Frustrating spins 1/2 on a polyhedron of 2 triangles, 3 quadrilaterals, 2 pentagons and 2 hexagons

All 13 sites have spin s = 1/2. H = Σ J Sᵢ·Sⱼ over 20 bonds:
J = 1 on 1–2, 1–8, 2–3, 4–5, 5–6, 6–8, 7–8, 7–11, 8–9, 9–10, 10–13, 11–12
J = x on 1–9, 2–5, 3–4, 3–13, 4–12, 6–7, 10–11, 12–13
As x rises from 0, bound the first point x* at which the ground state's total spin changes.

Bounds are rounded outwards (lower ones down, upper ones up), and the intercepts and slopes of the states' lines are rounded up. Percentages come from the printed bounds.

Write H = A + xB. For x ≤ 0, Lieb–Mattis applies to the sublattices {1,3,4,6,7,9,12,13} and {2,5,8,10,11}, of spins 8×1/2 = 4 and 5×1/2 = 5/2, so S = 3/2. Let E be the lowest energy with S = 3/2, and F that of the other 6 sectors. Certified diagonalization (0.2 s) gives, at x = 0:
S | multiplets | energy ≥ | slope ⟨B⟩ ≤
1/2 | 429 | −4.964 | −0.626
3/2 | 572 | −5.250 | 0.846
5/2 | 429 | −4.091 | 1.293
7/2 | 208 | −2.688 | 1.749
9/2 | 65 | −1.208 | 1.974
The 2 sectors left out have energy ≥ 0.334.

Split B into solvable pieces, with S(…) summing spins:
  S(3,12)·S(4,13) ≥ −1×(1 + 1) = −2
  S₁·S₉ ≥ −(1/2)×(1/2 + 1) = −0.75; likewise S₆·S₇
  S₂·S₅ ≥ −(1/2)×(1/2 + 1) = −0.75; likewise S₁₀·S₁₁
So B ≥ −2 − 2×0.75 − 2×0.75 = −5. By Weyl, F ≥ −4.964 − 5x while E's state at x = 0 gives E ≤ −5.249 + 0.846x, so x* ≥ 0.285/5.846 ≥ 0.0487.

E and F are concave, so they lie above their chords and below their states' lines ⟨A⟩ + x⟨B⟩. The spin holds while one of E's lines is under F's chords, and has changed once one of F's lines is under E's chords. A coarse scan first finds the spin changed at x = 0.5, so start there.
x = 0.5: E ≥ −5.145 with line −4.837 − 0.612x, and F ≥ −5.5 (S = 1/2) with line −4.698 − 1.601x.
  −5.249 + 0.846x minus F's chord is −0.285 at 0 and 0.674 at 0.5, so x* ≥ 0.5×0.285/0.959 ≥ 0.14.
  −4.698 − 1.601x minus E's chord is 0.552 at 0 and −0.3535 at 0.5, so x* ≤ 0.5×0.552/0.9055 ≤ 0.31.
x = 0.2: E ≥ −5.123 with line −5.202 + 0.403x, and F ≥ −5.121 (S = 1/2) with line −4.929 − 0.955x.
  [0, 0.2] is safe: at worst, at 0.2, −5.1214 < −5.1210.
  −5.202 + 0.403x minus F's chord is −0.0004 at 0.2 and 0.4995 at 0.5, so x* ≥ 0.2 + 0.3×0.0004/0.4999 ≥ 0.2002.
  −4.929 − 0.955x minus E's chord is 0.003 at 0.2 and −0.2615 at 0.5, so x* ≤ 0.2 + 0.3×0.003/0.2645 ≤ 0.2035.
x = 0.205: E ≥ −5.1203 with line −5.2 + 0.3892x, and F ≥ −5.1254 (S = 1/2) with line −4.9275 − 0.9651x.
  −5.2 + 0.3892x minus F's chord is −0.00116 at 0.2 and 0.005186 at 0.205, so x* ≥ 0.2 + 0.005×0.00116/0.006346 ≥ 0.2009.
  −4.9275 − 0.9651x minus E's chord is 0.00248 at 0.2 and −0.0050455 at 0.205, so x* ≤ 0.2 + 0.005×0.00248/0.0075255 ≤ 0.2017.
x = 0.2013: E ≥ −5.1218 with line −5.202 + 0.3991x, and F ≥ −5.1219 (S = 1/2) with line −4.9289 − 0.9583x.
  −5.202 + 0.3991x minus F's chord is −0.00118 at 0.2 and 0.00023883 at 0.2013, so x* ≥ 0.2 + 0.0013×0.00118/0.00141883 ≥ 0.2010.
  −4.9289 − 0.9583x minus E's chord is 0.00244 at 0.2 and −0.00000579 at 0.2013, so x* ≤ 0.2 + 0.0013×0.00244/0.00244579 ≤ 0.2013.

So 0.2010 ≤ x* ≤ 0.2013. The width is 0.15% of the lower end, and Weyl's bound reached 24% of that end. To first order in x, S = 1/2 would cross at (−4.964 + 5.25)/(0.846 + 0.626) ≈ 0.194. Classical spins start to cant near 0.0634. Further diagonalization finds a ground state with S = 1/2 at x = 0.202, 0.5, 1, 1.5, 2, 3, 5 and 10.